Building the Kantorovich potential of six electrons on 11 sites of a face-centred cubic lattice

A finite lattice model has six electrons, at most one per site. With coordinates in units of 1/√2, the sites are A (0,0,0), B (3,0,1), C (0,1,1), D (2,1,1), E (2,0,2), F (4,0,2), G (1,1,2), H (3,1,2), J (2,2,2), K (2,1,3), L (3,2,3). The Coulomb pair energy 60/r is rounded to w = 60, 42, 35, 30, 27, 24, 23, 20, 19, 18 at squared distances r² = 1, 2, 3, 4, 5, 6, 7, 9, 10, 11. The mean occupations are ρ = A 0.1, B 0.5, C 0.2, D 0.9, E 0.9, F 0.2, G 0.8, H 0.8, J 0.7, K 0.6, L 0.3. A plan is a mixture of configurations (lists of occupied sites) with these means, and V is the least mean repulsion of any plan. No quantum state with these occupations has less.

The pair energies are
   B  C  D  E  F  G  H  J  K  L
A 27 60 35 30 19 35 23 24 23 18
B    27 60 60 60 35 60 35 35 30
C       42 35 20 60 27 35 30 23
D          60 35 60 60 60 42 35
E             42 60 60 42 60 35
F                27 60 30 35 35
G                   42 60 60 35
H                      60 60 60
J                         60 60
K                            60

Given any potential u on the sites, call a configuration's repulsion minus its sum of u its net energy. If c is the lowest of the 462 net energies, averaging gives V ≥ c + Σ u_i ρ_i. Start from u = 0. The lowest configuration is ABCFKL, so V ≥ c = 27 + 60 + 19 + 23 + 18 + 27 + 60 + 35 + 30 + 20 + 30 + 23 + 35 + 35 + 60 = 502.

If every lowest configuration has at most k electrons in a set S, but ρ(S) > k, raising u on S by δ gains δ(ρ(S) − k), until a fuller configuration ties. Each step scans many sets for an S with a large gain. It lists the configurations that are lowest, then one that ties with them soonest and its present net energy. A site written twice counts double, and is raised by 2δ.
1. S = BDEGHK has ρ = 4.5 but gets 2 from ABCFKL. ABFGKL has 3 there, at 534, so δ = 32. Now u = (0, 32, 0, 32, 32, 0, 32, 32, 0, 32, 0), c = 438, V ≥ 582.
2. S = EGHJK has ρ = 3.8 but gets at most 2 from ABCFKL, ABFGKL. ABFGJK has 3 there, at 565 − 32 − 32 − 32 = 469, so δ = 31. Now u = (0, 32, 0, 32, 63, 0, 63, 63, 31, 63, 0), c = 376, V ≥ 637.8.
3. S = BDEFGHJKL has ρ = 5.7 but gets 5 from ABFGJK, ABFGKL. BEFGKL has 6 there, at 669 − 32 − 63 − 63 − 63 = 448, so δ = 72. Now u = (0, 104, 0, 104, 135, 72, 135, 135, 103, 135, 72), c = 16, V ≥ 688.2.
4. S = CDJ has ρ = 1.8 but gets at most 1 from ABFGJK, ABFGKL, BEFGKL. BDFGJK has 2 there, at 694 − 104 − 104 − 72 − 135 − 103 − 135 = 41, so δ = 25. Now u = (0, 104, 25, 129, 135, 72, 135, 135, 128, 135, 72), c = −9, V ≥ 708.2.
5. S = BDEH has ρ = 3.1 but gets at most 2 from ABFGJK, BDFGJK. BDEFJK has 3 there, at 716 − 104 − 129 − 135 − 72 − 128 − 135 = 13, so δ = 22. Now u = (0, 126, 25, 151, 157, 72, 135, 157, 128, 135, 72), c = −53, V ≥ 732.4.
6. S = CDHJL has ρ = 2.9 but gets 2 from BDEFJK, BDFGJK. BDEGHL has 3 there, at 752 − 126 − 151 − 157 − 135 − 157 − 72 = −46, so δ = 7. Now u = (0, 126, 32, 158, 157, 72, 135, 164, 135, 135, 79), c = −67, V ≥ 738.7.
7. S = ACDEGHJKL has ρ = 5.3 but gets at most 5 from BDEFJK, BDEGHL, BDFGJK. ADEHJK has 6 there, at 699 − 158 − 157 − 164 − 135 − 135 = −50, so δ = 17. Now u = (17, 126, 49, 175, 174, 72, 152, 181, 152, 152, 96), c = −152, V ≥ 743.8.
8. S = EFGK has ρ = 2.5 but gets 2 from ADEHJK, BDEGHL. BDEGKL has 3 there, at 727 − 126 − 175 − 174 − 152 − 152 − 96 = −148, so δ = 4. Now u = (17, 126, 49, 175, 178, 76, 156, 181, 152, 156, 96), c = −160, V ≥ 745.8.
9. S = BCDJ has ρ = 2.3 but gets 2 from ADEHJK, BDEGHL, BDEGKL, BEGHJK, DEFGHJ, DEFGJK. CDEFJK has 3 there, at 628 − 49 − 175 − 178 − 76 − 152 − 156 = −158, so δ = 2. Now u = (17, 128, 51, 177, 178, 76, 156, 181, 154, 156, 96), c = −164, V ≥ 746.4.
10. S = ACG has ρ = 1.1 but gets 1 from ADEHJK, BDEGHL, BDEGKL, BEGHJK, CDEFJK, CDEHJK, DEFGHJ, DEFGJK. ABEGHJ has 2 there, at 653 − 17 − 128 − 178 − 156 − 181 − 154 = −161, so δ = 3. Now u = (20, 128, 54, 177, 178, 76, 159, 181, 154, 156, 96), c = −167, V ≥ 746.7.
11. S = BDJ has ρ = 2.1 but gets 2 from ABEGHJ, ADEHJK, BDEGHL, BDEGKL, BEGHJK, CDEFJK, CDEHJK, DEFGHJ, DEFGJK. BDGHJK has 3 there, at 789 − 128 − 177 − 159 − 181 − 154 − 156 = −166, so δ = 1. Now u = (20, 129, 54, 178, 178, 76, 159, 181, 155, 156, 96), c = −169, V ≥ 746.8.
12. S = ACDEGGHJKL has ρ = 6.1 but gets at most 6 from ABEGHJ, ADEHJK, BDEGHL, BDEGKL, BDGHJK, BEGHJK, CDEFJK, CDEHJK, DEFGHJ, DEFGJK. ADEGHL has 7 there, at 648 − 20 − 178 − 178 − 159 − 181 − 96 = −164, so δ = 5. Now u = (25, 129, 59, 183, 183, 76, 169, 186, 160, 161, 101), c = −199, V ≥ 747.3.
13. S = ABCDDEEGGHJK has ρ = 8.1 but gets 8 from ABEGHJ, ADEGHL, ADEHJK, BDEGHL, BDEGKL, BDGHJK, BEGHJK, CDEHJK, DEFGHJ, DEFGJK. ADEGHK has 9 there, at 710 − 25 − 183 − 183 − 169 − 186 − 161 = −197, so δ = 2. Now u = (27, 131, 61, 187, 187, 76, 173, 188, 162, 163, 101), c = −215, V ≥ 747.5.
14. S = ABCDDEEGGHJJKL has ρ = 9.1 but gets 9 from ABEGHJ, ADEGHK, ADEGHL, ADEHJK, BDEGHK, BDEGHL, BDEGKL, BDGHJK, BEGHJK, CDEHJK, DEFGHJ, DEFGJK. BDEGHJ has 10 there, at 814 − 131 − 187 − 187 − 173 − 188 − 162 = −214, so δ = 1. Now u = (28, 132, 62, 189, 189, 76, 175, 189, 164, 164, 102), c = −224, V ≥ 747.6.

The lowest configurations can now be mixed into ρ, and such a plan attains the bound:
probability | configuration | repulsion | sum of u
0.2 | BDEGHL | 752 | 976
0.2 | CDEHJK | 733 | 957
0.2 | DEFGJK | 733 | 957
0.1 | ADEGHL | 648 | 872
0.1 | BDEGHJ | 814 | 1038
0.1 | BDGHJK | 789 | 1013
0.1 | BEGHJK | 789 | 1013
Hence V = 0.2·752 + 0.2·733 + 0.2·733 + 0.1·648 + 0.1·814 + 0.1·789 + 0.1·789 = 747.6, which is 56.83 below the mean field, Σ_{i<j} w_ij ρ_i ρ_j = 804.43. Relative to that 56.83, the gap was 432% initially, 105% after step 3, 6.7% after step 7, 1.4% after step 11 and 0.18% after step 13.